Thermal magnetization of the spin-½ transverse-field Ising antiferromagnet on the chain at T = 3

The infinite chain has a site at each integer. Bonds join sites that differ by 1. Each site has Pauli matrices X, Y, Z, and H is the sum of XᵢXⱼ over bonds and −(1/2) Zᵢ over sites. Bound ⟨Z₁⟩, where spin 1 is on the site at 0, in any equilibrium state at temperature T = 3 that has all of H's symmetries.

Bounds are rounded outwards (lower ones down, upper ones up), unless marked "about". Gaps come from the printed numbers.

In equilibrium no local operator a can lower the free energy, which gives the energy–entropy balance ⟨a†[H,a]⟩/T ≥ ⟨a†a⟩ ln(⟨a†a⟩/⟨aa†⟩). The right side is convex, and so at least its tangent (1 + t)⟨a†a⟩ − c⟨aa†⟩ whenever c ≥ eᵗ.

Let spins 2, 3 and 4 be those at positions 1, −1 and 2. Then [H, X₁] = −iY₁ and [H, Z₁] = −2iY₁X₂ − 2iY₁X₃, and so on. Symmetry, with complex conjugation, reduces the averages needed below to m₁ = ⟨Z₁⟩, m₂ = ⟨X₁X₂⟩, m₃ = ⟨Z₁Z₂⟩, m₄ = ⟨Y₁Y₂⟩, m₅ = ⟨Z₁X₂X₃⟩, m₆ = ⟨X₂X₃⟩ and m₇ = ⟨X₁X₂Z₃⟩. Each inequality is scaled to whole numbers.

For a lower bound:
a = X₂ has ⟨a†a⟩ = 1, ⟨aa†⟩ = 1 and ⟨a†[H,a]⟩ = m₁, and with t = 0, c = 1 gives m₁ ≥ 0.
So m₁ ≥ 0.

For an upper bound:
a = Z₂ + Y₁Y₂ + Z₁ − Z₁Z₂ has ⟨a†a⟩ = 4 − 4m₁ + 2m₂ + 2m₃, ⟨aa†⟩ = 4 − 4m₁ + 2m₂ + 2m₃ and ⟨a†[H,a]⟩ = −2m₁ − 14m₂ + 2m₄ + 4m₅ − 8m₆ + 8m₇, and with t = 0, c = 1 gives −m₁ − 7m₂ + m₄ + 2m₅ − 4m₆ + 4m₇ ≥ 0.
a = X₂ − iY₂ − X₁ + iY₁ has ⟨a†a⟩ = 4 + 4m₁ − 2m₂ − 2m₄, ⟨aa†⟩ = 4 − 4m₁ − 2m₂ − 2m₄ and ⟨a†[H,a]⟩ = 4 − 10m₂ − 4m₃ − 2m₄ − 4m₅, and with t = 1/2, c = 5/3 gives 6 − 38m₁ − 11m₂ − 4m₃ − 3m₄ − 4m₅ ≥ 0.
a = X₂ − iY₂ + X₁Z₂ has ⟨a†a⟩ = 3 + 2m₁ − 2m₂, ⟨aa†⟩ = 3 − 2m₁ + 2m₂ and ⟨a†[H,a]⟩ = 6 + 5m₁ − 9m₂ − m₄ + 2m₅ + 4m₆, and with t = 1, c = 11/4 gives 51 − 94m₁ + 78m₂ − 4m₄ + 8m₅ + 16m₆ ≥ 0.
a = X₁X₂ − iX₁Y₂ − iY₁X₂ − Y₁Y₂ has ⟨a†a⟩ = 4 + 8m₁ + 4m₃, ⟨aa†⟩ = 4 − 8m₁ + 4m₃ and ⟨a†[H,a]⟩ = 8 + 16m₁ − 12m₂ + 8m₃ + 4m₄ − 8m₇, and with t = 1, c = 11/4 gives 17 − 98m₁ − 12m₂ + 17m₃ + 4m₄ − 8m₇ ≥ 0.
a = −iY₂ + X₁Z₂ − iY₁ + Z₁X₂ has ⟨a†a⟩ = 4 − 4m₂ + 4m₃ + 4m₄, ⟨aa†⟩ = 4 + 4m₂ − 4m₃ + 4m₄ and ⟨a†[H,a]⟩ = 8 + 8m₁ − 16m₂ + 8m₃ + 8m₄ + 8m₆, and with t = 1, c = 11/4 gives 17 + 8m₁ + 41m₂ − 49m₃ + 17m₄ + 8m₆ ≥ 0.
Added with weights 12, 13, 3, 6, 1, these make 350 − 1368m₁ − 24m₂ + m₃ + 2m₄ − 4m₅ + 8m₆ ≥ 0. As no m exceeds 1 in size, m₁ ≤ 389/1368, about 0.284.

Imposing this for every a on k connected sites, at 12 equally spaced t up to ±1.1, with stationarity and positive density matrices on k + 1 sites, is a semidefinite program. Gaps are relative to a 14-site cluster's uncertified 0.15.
k | shapes of k sites | unknown averages | m₁ ≥ | m₁ ≤ | gap | time
1 | 1 | 4 | 0.073 | 0.301 | 152% | 0.2 s
2 | 1 | 12 | 0.112 | 0.216 | 69% | 0.1 s
3 | 1 | 37 | 0.139 | 0.174 | 23% | 0.6 s
4 | 1 | 123 | 0.147 | 0.162 | 10% | 29 s

At k = 3, the range is [−0.724, 0.724] without the balance inequalities, [0.139, 0.269] with only the negative t, [0.109, 0.174] with only the positive t, and [0.135, 0.177] with four t up to ±0.9. Leaving out stationarity gives [0.126, 0.189]. At other temperatures, with the t spaced to suit, it is [0.040, 0.043] at T = 12, [0.077, 0.087] at T = 6, [0.209, 0.316] at T = 3/2 and [0.224, 0.496] at T = 3/4.